Building a superpotential for the exponential-cosine screened Coulomb potential in four dimensions, one function at a time

In the continuum in four dimensions, H = −½∇² + V(r) in atomic units, with V(r) = −e^(−0.05r) cos(0.05r)/r. Bound the lowest level E with ℓ = 0 by factorizing H. Errors are relative to the binding energy.

Bounds are rounded outwards (lower ones down, upper ones up). Errors come from the printed numbers, unless stated otherwise.

For ℓ = 0 and any φ(r), let A = d/dr − 3/(2r) + φ. On reduced radial functions H = ½A†A + L, where L = V + ½(φ′ + 3φ/r − φ²), so E ≥ inf L (Barta), as A†A ≥ 0. If the solution of Au = 0 has a finite norm and energy, it gives the upper bound ⟨L⟩. Maximizing inf L is a convex problem. Of 27 candidate terms, each step adds the one that does best and can be rounded and proved in interval arithmetic, with near ties going to the shorter formula. A few of the others, picked by rank, are compared with it, using unrounded and uncertified optima. The tables give each step's bounds, L at a few radii, and the time to round and prove the lower bound. Errors are measured from the middle of the node count's interval.

1. Alone, 1/(10 + r) leaves an error of 16%. Using e^(−0.1r) instead would make it 1.2 times as large, and using a constant instead would make it 1.8 times as large. With φ = 8/(10 + r), L = −cos(0.05r)e^(−0.05r)/r + 12/(r(10 + r)) − 36/(10 + r)² ≥ −0.201, tightest at r ≈ 2.0. Here u = r^(3/2) (10 + r)⁻⁸.
2. Adding r/(100 + r²) removes 97% of the error. That gain would be 99% as large with r e^(−0.01r²), 93% with a constant and under 1% with 1/r. With φ = 6.82/(10 + r) + 5.13r/(100 + r²), L = −cos(0.05r)e^(−0.05r)/r + 10.23/(r(10 + r)) + 10.26/(100 + r²) − 26.6662/(10 + r)² − 34.9866r/((10 + r)(100 + r²)) − 18.28845r²/(100 + r²)² ≥ −0.17362, tightest at r ≈ 1.5 and 4.6. Here u = r^(3/2) (10 + r)^(−6.82) (100 + r²)^(−2.565).
3. Adding a constant removes 86% of the error. That gain would be 64% as large with r e^(−0.25r²), 45% with r e^(−0.5r) and under 1% with 1/r. With φ = 0.82/(10 + r) + 0.57r/(100 + r²) + 0.58693, L = 0.880395/r − 0.17224341245 − cos(0.05r)e^(−0.05r)/r + 1.23/(r(10 + r)) − 0.4812826/(10 + r) + 1.14/(100 + r²) − 0.3345501r/(100 + r²) − 0.7462/(10 + r)² − 0.4674r/((10 + r)(100 + r²)) − 0.73245r²/(100 + r²)² ≥ −0.17278, tightest at r ≈ 1.6 and 5.3.
4. Adding r/(4 + r²) removes 75% of the error. That gain would be 98% as large with r e^(−0.5r). With φ = 0.8/(10 + r) + 0.572r/(100 + r²) + 0.58675 + 0.0064r/(4 + r²), φ′ = −0.8/(10 + r)² − 0.572(10 + r)(r − 10)/(100 + r²)² − 0.0064(2 + r)(r − 2)/(4 + r²)² and L ≥ −0.172677, tightest at r ≈ 1.9 and 4.8.

A validated node count gives −0.172642068 < E < −0.172642066.
step | lower | error | upper | error | L(0.5) | L(1.5) | L(2.8) | L(4.5) | L(8) | time
1 | −0.201 | 16% | −0.1671 | 3.2% | 0.009 | −0.193 | −0.192 | −0.160 | −0.105 | 20 ms
2 | −0.17362 | 0.57% | −0.172620 | 0.013% | −0.1580 | −0.17357 | −0.17293 | −0.17361 | −0.16421 | 50 ms
3 | −0.17278 | 0.080% | −0.172641975 | 0.000053% | −0.17032 | −0.17277 | −0.17266 | −0.17274 | −0.17225 | 90 ms
4 | −0.172677 | 0.020% | −0.172641987 | 0.000046% | −0.172639 | −0.172661 | −0.172652 | −0.172674 | −0.172048 | 0.2 s

Refitting without one term multiplies the final unrounded error by 1500 (1/(10 + r)), 78 (r/(100 + r²)), 13 (a constant) and 3.9 (r/(4 + r²)). At step 4 the dual optimum (uncertified), the lowest-energy distribution that these terms can't rule out, puts probabilities 0.014, 0.597 and 0.389 at r ≈ 0.327, 1.87 and 4.84. Its ⟨r⟩ ≈ 3.00 and ⟨V⟩ ≈ −0.393 compare with the true 3.01 and −0.394.